Low levels of a sum of two powers in four dimensions, bounded by tangent power laws

In the continuum in four dimensions, H = −∇² + V(r) (ħ = 1, mass ½), with V(r) = √r − 15/√r. A level (n,ℓ) has n radial nodes and angular momentum ℓ. Bound (0,0), (0,1), (1,0), (0,2), (1,1), (0,3), (1,2), (0,4) and (2,1), with errors relative to each level's kinetic energy.

Bounds are rounded outwards (lower ones down, upper ones up). Errors and gaps come from the printed numbers.

Here V′ = 0.5(15/r + 1)/√r is positive, and V″ = −0.25(45 + r)/r^(5/2). If V is a convex function of h(r), each tangent c + a h lies below V and bounds every level from below, by min–max. Concavity gives upper bounds. Any contact radius t is valid. The tables round the best t, and give the tangent's a and c, the level in the potential a h, and the bound that results. Errors are measured from the middle of the node count's intervals, in the last table.

For h = −1/r, rV″ + 2V′ = 0.75(5/r + 1)/√r is positive, so V is convex in h. Then a = 0.5√t (15 + t) and c = 1.5(t − 5)/√t. The Coulomb levels give E ≥ c − 0.25a²/N², with N = n + ℓ + 1.5. This is best where t³V′ = 0.5t^(3/2) (15 + t) equals 2N².
level | N | t | a | c | level of a h | lower | error
(0,0) | 1.5 | 0.69 | 6.5165 | −7.783 | −4.718 | −12.51 | 17%
(0,1) | 2.5 | 1.33 | 9.4163 | −4.7734 | −3.5467 | −8.33 | 11%
(1,0) | 2.5 | 1.33 | 9.4163 | −4.7734 | −3.5467 | −8.33 | 34%
(0,2) | 3.5 | 2 | 12.02 | −3.182 | −2.949 | −6.14 | 8.1%
(1,1) | 3.5 | 2 | 12.02 | −3.182 | −2.949 | −6.14 | 25%
(0,3) | 4.5 | 2.8 | 14.8925 | −1.9721 | −2.7381 | −4.72 | 6.8%
(1,2) | 4.5 | 2.8 | 14.8925 | −1.9721 | −2.7381 | −4.72 | 20%
(0,4) | 5.5 | 3.5 | 17.305 | −1.203 | −2.475 | −3.68 | 5.6%
(2,1) | 4.5 | 2.8 | 14.8925 | −1.9721 | −2.7381 | −4.72 | 33%

For h = r², rV″ − V′ = −0.75(25/r + 1)/√r is negative, so V is concave in h. Then a = 0.25(15 + t)/t^(5/2) and c = 0.75(t − 25)/√t. The oscillator gives E ≤ c + M√a, with M = 4n + 2ℓ + 4. This is best where t³V′ = 0.5t^(3/2) (15 + t) equals 0.5M².
level | M | t | a | c | level of a h | upper | error
(0,0) | 4 | 1 | 4.000 | −18.000 | 8.000 | −10.00 | 39%
(0,1) | 6 | 1.67 | 1.1563 | −13.540 | 6.452 | −7.08 | 25%
(1,0) | 8 | 2.4 | 0.4875 | −10.941 | 5.586 | −5.35 | 56%
(0,2) | 8 | 2.4 | 0.4875 | −10.941 | 5.586 | −5.35 | 19%
(1,1) | 10 | 3.1 | 0.2674 | −9.329 | 5.171 | −4.15 | 44%
(0,3) | 10 | 3.1 | 0.2674 | −9.329 | 5.171 | −4.15 | 15%
(1,2) | 12 | 3.9 | 0.1573 | −8.013 | 4.759 | −3.25 | 36%
(0,4) | 12 | 3.9 | 0.1573 | −8.013 | 4.759 | −3.25 | 12%
(2,1) | 14 | 4.6 | 0.10797 | −7.134 | 4.600 | −2.53 | 51%

For h = −1/√r, rV″ + 3V′/2 = 0.5/√r is positive, so V is convex in h. Then a = 15 + t and c = 2√t. By scaling, E ≥ c + ε a^(4/3), where ε is a node-count bound for −∇² − 1/√r.
level | ε | t | a | c | level of a h | lower | error
(0,0) | −0.34284 | 0.76 | 15.7600 | 1.7436 | −13.5467 | −11.804 | 1.2%
(0,1) | −0.24888 | 1.41 | 16.4100 | 2.3749 | −10.3785 | −8.004 | 1.3%
(1,0) | −0.23291 | 1.59 | 16.59 | 2.522 | −9.855 | −7.34 | 3.7%
(0,2) | −0.2006 | 2.1 | 17.100 | 2.8983 | −8.8374 | −5.940 | 1.4%
(1,1) | −0.19159 | 2.3 | 17.30 | 3.033 | −8.572 | −5.54 | 3.8%
(0,3) | −0.17047 | 2.8 | 17.800 | 3.3466 | −7.9227 | −4.577 | 1.4%
(1,2) | −0.16458 | 3 | 18.00 | 3.464 | −7.764 | −4.30 | 3.9%
(0,4) | −0.14958 | 3.6 | 18.600 | 3.7947 | −7.3715 | −3.577 | 1.4%
(2,1) | −0.15854 | 3.2 | 18.20 | 3.578 | −7.590 | −4.02 | 6.3%

For h = √r, rV″ + V′/2 = −7.5/r^(3/2) is negative, so V is concave in h. Then a = 15/t + 1 and c = −30/√t. By scaling, E ≤ c + ε a^(4/5), where ε is a node-count bound for −∇² + √r.
level | ε | t | a | c | level of a h | upper | error
(0,0) | 2.0863 | 0.87 | 18.241 | −32.163 | 21.292 | −10.87 | 19%
(0,1) | 2.4886 | 1.53 | 10.8039 | −24.2536 | 16.7040 | −7.54 | 12%
(1,0) | 2.7078 | 1.99 | 8.5377 | −21.266 | 15.055 | −6.21 | 30%
(0,2) | 2.8119 | 2.2 | 7.8182 | −20.226 | 14.571 | −5.65 | 8.4%
(1,1) | 2.9915 | 2.7 | 6.5556 | −18.257 | 13.464 | −4.79 | 22%
(0,3) | 3.0875 | 3 | 6.0000 | −17.321 | 12.946 | −4.37 | 6.4%
(1,2) | 3.2421 | 3.4 | 5.4118 | −16.270 | 12.517 | −3.75 | 17%
(0,4) | 3.3304 | 3.7 | 5.0541 | −15.596 | 12.173 | −3.42 | 5.0%
(2,1) | 3.3964 | 3.9 | 4.8462 | −15.191 | 12.004 | −3.18 | 26%

A validated node count gives the true levels. They are shown with the gap between the best bounds above, the uncertified kinetic energy and mean radius, and the local power 1 + rV″/V′ there:
level | E between | envelope gap | ⟨T⟩ | ⟨r⟩ | power
(0,0) | −11.7500 and −11.7499 | 21% | 4.53 | 0.900 | −0.44
(0,1) | −7.9585 and −7.9584 | 13% | 3.47 | 1.56 | −0.41
(1,0) | −7.218 and −7.217 | 34% | 3.32 | 2.00 | −0.38
(0,2) | −5.8992 and −5.8991 | 9.8% | 2.96 | 2.27 | −0.37
(1,1) | −5.432 and −5.431 | 26% | 2.89 | 2.74 | −0.35
(0,3) | −4.5399 and −4.5398 | 7.8% | 2.66 | 3.01 | −0.33
(1,2) | −4.199 and −4.198 | 21% | 2.62 | 3.51 | −0.31
(0,4) | −3.5435 and −3.5434 | 6.4% | 2.46 | 3.76 | −0.30
(2,1) | −3.857 and −3.856 | 33% | 2.58 | 3.98 | −0.29

Of the eight steps between these levels in order of energy, the envelopes prove (0,0) < (0,1), (0,1) < (1,0), (1,0) < (0,2), (0,2) < (1,1), (1,1) < (0,3) and (0,3) < (1,2).